Blume–Emery–Griffiths model on the compressed body-centred tetragonal lattice, with J₁, J₂, J₃, K₁, h and D

The infinite compressed body-centred tetragonal lattice consists of the integer points (x, y, z) with all three coordinates even or all odd, with metric R² = 2x² + 2y² + z². Each site has a spin S = 0 or ±1, and H = Σ J SᵢSⱼ + Σ K Sᵢ²Sⱼ² + Σ D Sᵢ² − Σ h Sᵢ, counting each pair once, with couplings labelled by symmetry class.

class | R² | example | pairs per site
1 | 4 | (0,0,0) to (0,0,2) | 1
2 | 5 | (0,0,0) to (1,1,1) | 4
3 | 8 | (0,0,0) to (2,0,0) | 2

Bound the ground-state energy per site, E₀, for (J₁, J₂, J₃, K₁, h, D) = (4, −1, −2, 3, 6, 4), (12, 7, 4, 9, 2, 12), (3, 2, 1, −2, 23, 1) and (3, 1, 1, 3, 5, 1).

With spatial averages M = ⟨S⟩, Q = ⟨S²⟩, C = ⟨SᵢSⱼ⟩ and X = ⟨Sᵢ²Sⱼ²⟩, the energy per site is E = J₁C₁ + 4J₂C₂ + 2J₃C₃ + K₁X₁ − hM + DQ. An inequality that holds in every state of a small cluster can be averaged over all the cluster's symmetry images. That makes it a linear constraint on these moments in any configuration, periodic or not. Below, a, b, c, … are the values on a cluster's sites, in order, and brackets give the classes of their pairs. Each step adds a constraint that the last optimum violates, and minimizes E again. The steps were picked from a wider search, with the final certificate known.

For (4, −1, −2, 3, 6, 4), E = −6M + 4Q + 4C₁ − 4C₂ − 4C₃ + 3X₁. Term by term, E ≥ −18 at the moments (M, Q, C₁, C₂, C₃, X₁) = (1, 0, −1, 1, 1, 0).
On the site a (0,0,0), the integer N = a has ⟨N⟩ = M and ⟨N²⟩ = Q, so N(N−1) ≥ 0 gives L₁ = −M + Q ≥ 0. It was −1 at the last optimum; now linear programming gives E ≥ −14 at (1, 1, −1, 1, 1, 0).
On (0,0,0), (0,0,2) [in class 1], (a+b)(a+b−1) ≥ 0 gives L₂ = −M + Q + C₁ ≥ 0. It was −1; now E ≥ −10 at (1, 1, 0, 1, 1, 0).
On the sites of L₂, (a+b−1)(a+b−2) ≥ 0 gives L₃ = 1 − 3M + Q + C₁ ≥ 0. It was −1; now E ≥ −9 at (1/2, 1/2, 0, 1, 1, 0).
On (0,0,0), (2,0,0) [in class 3], (a−b)(a−b−1) ≥ 0 gives L₄ = Q − C₃ ≥ 0. It was −1/2, but (1/2, 1, −1/2, 1, 1, 0) still reaches −9.
On the sites of L₂, −a² − b² + a²b² ≥ −1 in all 3² states, so L₅ = 1 − 2Q + X₁ ≥ 0. It was −1; now E ≥ −7 at (1/2, 1/2, 0, 1, 1/2, 0).
On (0,0,0), (1,1,1) [in class 2], (b−a)(b−a−1) ≥ 0 gives L₆ = Q − C₂ ≥ 0. It was −1/2; now E ≥ −6 at (1/2, 1, −1/2, 1, 1, 1).
On the sites of L₂, −a − b + a² + b² + ab − a²b² ≥ 0 in all 3² states, so L₇ = −2M + 2Q + C₁ − X₁ ≥ 0. It was −1/2; now E ≥ −5 at (1/2, 1/2, 0, 1/2, 1/2, 0).
On the triangle a (0,0,0), b (1,1,1), c (0,0,2) [ac in class 1; ab, bc in 2], (a−b+c)(a−b+c−1) ≥ 0 gives L₈ = −M + 3Q + 2C₁ − 4C₂ ≥ 0. It was −1; now E ≥ −4 at (1/2, 1/2, 0, 1/4, 1/2, 0).
The certificate is E + 4 = L₁ + L₂ + L₃ + 4L₄ + 3L₅ + L₈, in which no term is negative. From above, a search of periodic cells suggests S = +1 where z ≡ 0, 1 mod 4; otherwise S = 0 (4-site cell). Per cell SᵢSⱼ sums to 0 over 4, 4 over 16 and 4 over 8 pairs, which matches the optimum, so E₀ = −4.
Relative to the ordering energy (a uniformly random configuration’s energy minus this one’s), 4 + 4 = 8, the gap went 175%, 125%, 75%, 63%, 63%, 38%, 25%, 13%, 0, and dropping one constraint reopens it to 25% (L₄), 31% (L₅) or 13% (L₈). Dropping just L₁, L₂ or L₃ costs nothing. For general couplings the multipliers are J₂ + 2J₃ + 2K₁ + D − J₁ on L₁, (2J₁ + 6J₂ + 2J₃ + 2K₁ − h + D)/2 on L₂, (h − 2J₂ − 2J₃ − 2K₁ − D)/2 on L₃, −2J₃ on L₄, K₁ on L₅ and −J₂ on L₈. Varying h alone, the proof holds for 4 ≤ h ≤ 8. Above 8 the structure is beaten by S = +1 everywhere, with moments (1, 1, 1, 1, 1, 1).

For (12, 7, 4, 9, 2, 12), E = −2M + 12Q + 12C₁ + 28C₂ + 8C₃ + 9X₁. With L₁ to L₈, E ≥ −46 at (−1, 0, −1, −1, −1, 0).
On the sites of L₄, (a+b)(a+b+1) ≥ 0 gives L₉ = M + Q + C₃ ≥ 0. It was −2; now E ≥ −33 at (−1/2, 1/2, −1, −1, 0, 0).
On the sites of L₂, ab + a²b² ≥ 0 in all 3² states, so L₁₀ = C₁ + X₁ ≥ 0. It was −1; now E ≥ −31 at (1/2, 1/2, 0, −1, −1, 0).
On the sites of L₆, (a+b)(a+b−1) ≥ 0 gives L₁₁ = −M + Q + C₂ ≥ 0. It was −1; now E ≥ −27 at (0, 1, −1, −1, −1, 1).
On the tetrahedron a (1,1,−1), b (0,0,0), c (2,0,0), d (1,1,1) [ad in 1; ab, ac, bd, cd in 2; bc in 3], N = a+b+c+d has ⟨N⟩ = 4M and ⟨N²⟩ = 4Q + 2C₁ + 8C₂ + 2C₃, so N(N+1) ≥ 0 gives L₁₂ = 2M + 2Q + C₁ + 4C₂ + C₃ ≥ 0. It was −4; now E ≥ −39/5 at (2/5, 3/5, −1/5, −1/5, −1, 1/5).
On the sites of L₄, (a+b)(a+b−1) ≥ 0 gives L₁₃ = −M + Q + C₃ ≥ 0. It was −4/5; now E ≥ −17/3 at (1/3, 2/3, −1/3, −1/3, −1/3, 1/3).
On the sites of L₁₂, N = a+b+c+d has ⟨N⟩ = 4M and ⟨N²⟩ = 4Q + 2C₁ + 8C₂ + 2C₃, so N(N−1) ≥ 0 gives L₁₄ = −2M + 2Q + C₁ + 4C₂ + C₃ ≥ 0. It was −4/3; now E ≥ −3/2 at (0, 1/2, 0, −1/8, −1/2, 0).
On the tetrahedron a (0,0,0), b (2,0,0), c (1,−1,1), d (1,1,1) [ac, ad, bc, bd in 2; ab, cd in 3], N = a+b+c+d has ⟨N⟩ = 4M and ⟨N²⟩ = 4Q + 8C₂ + 4C₃, so N(N−1) ≥ 0 gives L₁₅ = −M + Q + 2C₂ + C₃ ≥ 0. It was −1/4; now E ≥ −1 at (0, 1/2, 0, −1/4, 0, 0).
The certificate is E + 1 = L₅ + 6L₁₀ + 3L₁₂ + 3L₁₄ + 2L₁₅ + 2X₁. Take S = −1 where x + y + z ≡ 0 mod 4; S = +1 for 1; otherwise S = 0 (4-site cell). Per cell SᵢSⱼ sums to 0 over 4, −4 over 16 and 0 over 8 pairs, which matches the optimum, so E₀ = −1.
Relative to the ordering energy, 12 + 1 = 13, the gap went 346%, 246%, 231%, 200%, 52%, 36%, 3.8%, 0, and dropping one constraint reopens it to 7.7% (L₅), 23% (L₁₀), 88% (L₁₂), 15% (L₁₄) or 3.8% (L₁₅). As C₃ = L₁₀ − L₁₄ + 2L₁₅ − X₁, any configuration within ε of E₀ has −(1/2)ε ≤ C₃ ≤ ε.

For (3, 2, 1, −2, 23, 1), E = −23M + Q + 3C₁ + 8C₂ + 2C₃ − 2X₁. With L₁ to L₁₅, E ≥ −21 at (1, 1, 1, 0, 0, 1).
On the sites of L₆, −a − b + ab ≥ −1 in all 3² states, so L₁₆ = 1 − 2M + C₂ ≥ 0. It was −1; now E ≥ −27/2 at (1/2, 1, 0, 0, −1/2, 1).
On the sites of L₄, −a − b + ab ≥ −1 in all 3² states, so L₁₇ = 1 − 2M + C₃ ≥ 0. It was −1/2; now E ≥ −64/5 at (2/5, 1, −1/5, −1/5, −1/5, 1).
On the sites of L₁₂, N = a+b+c+d has ⟨N⟩ = 4M and ⟨N²⟩ = 4Q + 2C₁ + 8C₂ + 2C₃, so (N−1)(N−2) ≥ 0 gives L₁₈ = 1 − 6M + 2Q + C₁ + 4C₂ + C₃ ≥ 0. It was −3/5; now E ≥ −25/2 at (1/2, 1, 0, 0, 0, 1).
The certificate is E + 25/2 = (1/2)L₅ + (5/2)L₇ + 6L₁₆ + (3/2)L₁₇ + (1/2)L₁₈ + 4(1 − Q). Take S = −1 where x + y + z ≡ 0 mod 4; otherwise S = +1 (4-site cell). Per cell SᵢSⱼ sums to 0 over 4, 0 over 16 and 0 over 8 pairs, which matches the optimum, so E₀ = −25/2.
Relative to the ordering energy, −2/9 + 25/2 = 221/18, the gap went 69%, 8.1%, 2.4%, 0, and dropping one constraint reopens it to 1.7% (L₅), 8.7% (L₇), 37% (L₁₆), 7.3% (L₁₇) or 2.4% (L₁₈). For general couplings the multipliers are (4J₁ − 8J₂ − 4J₃ + 6K₁ + h)/6 on L₅, (4J₁ − 8J₂ − 4J₃ + h)/6 on L₇, (2h − 4J₁ − 4J₂ − 8J₃)/3 on L₁₆, (8J₃ + h − 2J₁ − 8J₂)/6 on L₁₇, (2J₁ + 8J₂ + 4J₃ − h)/6 on L₁₈ and (2J₁ + 8J₂ + 4J₃ − 6K₁ − h − 3D)/3 on (1 − Q). Varying J₃ alone, the proof holds for 1/4 ≤ J₃ ≤ 7/4. Below 1/4 the structure is beaten by S = +1 everywhere, with moments (1, 1, 1, 1, 1, 1).

For (3, 1, 1, 3, 5, 1), E = −5M + Q + 3C₁ + 4C₂ + 2C₃ + 3X₁. With L₁ to L₁₈, E ≥ −3/2 at (1/4, 3/4, −1/2, 0, −1/2, 1/2).
The certificate is E + 3/2 = L₅ + 2L₁₀ + L₁₃ + (1/2)L₁₄ + (1/2)L₁₈. Take S = −1 where x + y + z ≡ 0 mod 4; S = 0 for 3; otherwise S = +1 (4-site cell). Per cell SᵢSⱼ sums to −2 over 4, 0 over 16 and −4 over 8 pairs, which matches the optimum, so E₀ = −3/2.
Relative to the ordering energy, 2 + 3/2 = 7/2, dropping one constraint reopens the gap to 14% (L₅), 14% (L₁₀) or 14% (L₁₈). Dropping just L₁₃ or L₁₄ costs nothing. The simpler choice of S = +1 where z ≡ 0 mod 3; otherwise S = 0 (3-site cell) has moments (1/3, 1/3, 0, 0, 1/3, 0), so the certificate's nonzero terms are L₅ = 1/3, L₁₃ = 1/3 and L₁₄ = 1/3, and it lies 1/3 + 1/3 + (1/2)·(1/3) = 5/6 above the lower bound.

The searches whose results were kept took 0.6 s.